Barta's bound for the Heisenberg model on a 12-site fragment of the simple cubic lattice

For 12 spins 1/2, H = Σ Sᵢ·Sⱼ over 15 bonds: 1–2, 1–5, 2–3, 2–7, 3–9, 4–5, 4–6, 5–7, 5–11, 6–7, 7–8, 7–9, 8–10, 9–10, 9–12. Bound the lowest energy E with total Sᶻ = 1, and the step from E to the lowest energy with Sᶻ = 2.

Bounds are rounded outwards (lower ones down, upper ones up) unless marked “about”. Errors and the step's range come from the printed bounds.

Rotating the sublattice {2,5,6,8,9} by π about z (Marshall) makes every exchange element −1/2, so E ≥ min Hψ/ψ for any ψ > 0 on the 792 configurations with 5 spins down. By Lieb–Mattis the ground state has spin (7 − 5)/2 = 1, so E is its energy. If a counts antiparallel bonds, ψ = 1 has Hψ/ψ = 3.75 − a. As a is at most 15 and averages 15×2×5×7/(12×11) = 175/22, −11.25 ≤ E ≤ −4.204.

Take ψ = tᵃ with t = 1.29. Exchanging an antiparallel bond's spins adds −½t^(the change in a) to the diagonal energy. The worst configuration at each a:
a | configurations | down spins of the worst | Hψ/ψ
15 | 1 | {2,5,6,8,9} | −3.75 − ½(2t⁻² + 4t⁻³ + 4t⁻⁴ + 2t⁻⁵ + t⁻⁶ + 2t⁻⁷) ≥ −6.562
13 | 3 | {2,4,5,8,9} | −2.75 − ½(t² + t⁻¹ + 2t⁻² + 5t⁻³ + 3t⁻⁴ + t⁻⁵) ≥ −6.417
12 | 20 | {2,4,8,9,11} | −2.25 − ½(t + 2 + 2t⁻¹ + 2t⁻² + 3t⁻³ + 2t⁻⁴) ≥ −6.331
11 | 37 | {2,4,7,9,11} | −1.75 − ½(2t + 1 + 5t⁻¹ + 3t⁻²) ≥ −6.380
10 | 76 | {2,4,5,7,9} | −1.25 − ½(t³ + 2t + 3 + 3t⁻¹ + t⁻²) ≥ −6.577
9 | 143 | {2,6,7,9,11} | −0.75 − ½(2t³ + t² + 2t + 1 + 2t⁻¹ + t⁻²) ≥ −6.595
8 | 186 | {2,5,6,7,8} | −0.25 − ½(t⁷ + t² + t + 1 + 2t⁻¹ + 2t⁻²) ≥ −6.576
7 | 170 | {2,6,7,8,11} | 0.25 − ½(t⁵ + t³ + 2t² + 3t) ≥ −6.209
6 | 108 | {1,2,6,7,8} | 0.75 − ½(t⁵ + 2t³ + 3t²) ≥ −5.679
5 | 36 | {1,4,5,10,11} | 1.25 − ½(t⁷ + t³ + 2t² + 1) ≥ −4.960
4 | 10 | {1,4,5,11,12} | 1.75 − ½(t⁷ + 2t³ + t²) ≥ −4.202
3 | 2 | {1,4,5,6,11} | 2.25 − ½(t⁵ + 2t³) ≥ −1.683
So E ≥ −6.595. Raising t worsens the row a = 9, and lowering it a = 15. Numerically, those values of a hold 12% and 24% of the true state's weight.

For comparison, H is the sum of the stars of 2, 3 and 4 bonds around {2,5,6,8,9}, with the minima −(2 + 2)/4, −(3 + 2)/4 and −(4 + 2)/4, so E ≥ −2×1 − 1.25 − 2×1.5 = −6.25.

The eigenvector certifies −5.75463 ≤ E ≤ −5.75462. Barta's and Rayleigh's bounds, each optimized, with parameters counted after symmetry and errors relative to that upper end:
  tᵃ (1 parameter): −6.580 (14%) and −5.334 (7.3%)
  a factor per bond and site (14 parameters): −6.122 (6.4%) and −5.650 (1.8%)
  + pairs at distance 2 (26 parameters, 0.1 s): −5.975 (3.8%) and −5.712 (0.74%)
  + all pairs (35 parameters, 0.1 s): −5.951 (3.4%) and −5.730 (0.43%)
Rayleigh's best t is about 1.423, and at its unrounded value Barta's bound is about −9.6.

With 4 spins down, such functions give [−5.159, −4.932]. So by them alone the step lies between −5.159 + 5.73 = 0.571 and −4.932 + 5.951 = 1.019. That sector's eigenvector certifies [−4.95258, −4.95257], and the two eigenvectors narrow the difference to [0.80204, 0.80206].